Zero-point isotope shift between ⁹Be³⁵Cl⁺ and ⁹Be³⁷Cl⁺

The ¹Σ⁺ state of ⁹Be³⁵Cl⁺, not rotating, is modelled in cm⁻¹ on the whole line by

H = −5.29338 d²/dx² + V, V = 46110y² − 1000y³ + 2000y⁴ − 900y⁵, y = 1 − e⁻ˣ < 1.

Here x = 1.5(r − 1.738) for a bond length r in Å, and the reduced mass 7.16549 u gives the kinetic coefficient K = 5.29338. V was fitted to CCSD(T)/def2-TZVPP energies from 1.49 to 2.12 Å (rms error 2 cm⁻¹ about its unrounded minimum) and made to keep a single well outside that range; the rounded numbers define H.

For ⁹Be³⁷Cl⁺ (reduced mass 7.2457 u) V is the same and K = 5.23478. With E(K) the lowest eigenvalue, bound Δ = E(5.29338) − E(5.23478), and the rms spread of r in ⁹Be³⁵Cl⁺. All claims are about this model, not about experiment.

Bounds, including derived ones and any figure marked "at least", are rounded outwards (lower ones down, upper ones up). Percentages of Δ come from the printed bounds, and ⟨V⟩ is the printed upper bound less the kinetic energy.

Sturm's theorem gives V ≥ 45965y², a Morse curve, so at each K used below

E(K) ≥ √(45965K) − K/4.

This is 491.941 for ⁹Be³⁵Cl⁺ and 489.218 for ⁹Be³⁷Cl⁺. The state exp(−px − be⁻ˣ) has kinetic energy Kp/2. For ⁹Be³⁵Cl⁺, p = 92.88 and b = 93.4 give 245.82457 and ⟨V⟩ ≈ 247.03634, so E ≤ 492.86091, with energy variance 1.324. For ⁹Be³⁷Cl⁺, p = 93.48 and b = 94 give 244.67362 and ⟨V⟩ ≈ 245.45828, so E ≤ 490.13190, with energy variance 1.511. From V ≥ 46000y² − 5, the next levels are at least 1463.4 and 1455.3. Temple's inequality subtracts 1.324/970.54 and 1.511/965.17, leaving the lower bounds 492.85954 and 490.13032.

Subtracting gives 1.8 ≤ Δ ≤ 3.7 with the Morse bound. But H is linear in K, so E(K) is concave, and the slope Δ/0.0586 lies between those of chords reaching a distance h further out on either side, to fictitious masses. Errors in E are then multiplied by 0.0586/h, while curvature costs more as h grows. With h = 0.8, the Morse formula gives E(6.09338) ≥ 527.704 and E(4.43478) ≥ 450.382, so

(527.704 − 492.86091)/0.8 ≤ Δ/0.0586 ≤ (490.1319 − 450.382)/0.8, or 2.55 ≤ Δ ≤ 2.92.

The table repeats this with three grades of bound on E, each also calculated at the fictitious masses. The last multiplies the trial state by a sextic in y (4 ms per mass), which gives [492.8604660, 492.8604661] and [490.1313093, 490.1313094] for the two real ones.

Δ from | Morse | Temple | Temple, 7 functions
subtraction | [1.8, 3.7] | [2.7276, 2.7306] | [2.7291566, 2.7291568]
h = 3 | [2.39, 3.33] | [2.41, 3.32] | [2.41, 3.32]
h = 0.8 | [2.55, 2.92] | [2.62, 2.86] | [2.62, 2.86]
h = 0.2 | [2.42, 3.03] | [2.695, 2.765] | [2.696, 2.764]
h = 0.05 | [1.6, 3.9] | [2.713, 2.746] | [2.715, 2.744]
h = 0.01 | [−3, 9] | [2.712, 2.748] | [2.720, 2.739]

With the Morse bound, chords at h = 0.8 narrow the width from 70% of Δ to 14%. With Temple's, subtraction (0.11% of Δ) beats the best chords (1.2%, at h = 0.05). With 7 functions, subtraction (7.3×10⁻⁶% of Δ) beats the best chords (0.70%, at h = 0.01). The table's best ends give 2.7291566 ≤ Δ ≤ 2.7291568 cm⁻¹. The harmonic rule √46110·(√5.29338 − √5.23478) = 2.74224 is too high by at least 0.013; less the Morse term 0.0586/4 it is 2.72759, too low by at least 0.0015.

The slope dE/dK is ⟨−d²/dx²⟩. Chords to K = 5.29338 ± 0.005, with 11 functions, put it between 46.4317 and 46.4538, so Heisenberg's inequality gives Var x ≥ 1/(4·46.4538). In the other direction, the sum rule Σₙ(Eₙ − E₀)|x₀ₙ|² = 5.29338 gives Var x ≤ 5.29338/(E₁ − E₀). From V ≥ 46000y² − 5, E₂ ≥ 2429, and Lehmann's method with 10 functions proves E₁ − E₀ ≥ 977.821. Dividing by the scale 1.5 Å⁻¹, the rms spread of r in ⁹Be³⁵Cl⁺ lies in [4.890, 4.906] pm. A grid solution has 4.898 pm, with 0.57% of the sum rule beyond n = 1 (both uncertified). The harmonic value 4.8795 pm is too low by at least 0.010 pm.

Gaps and ratios use the printed bounds unless stated. Intermediate decimals and uncertified values are each rounded from full precision.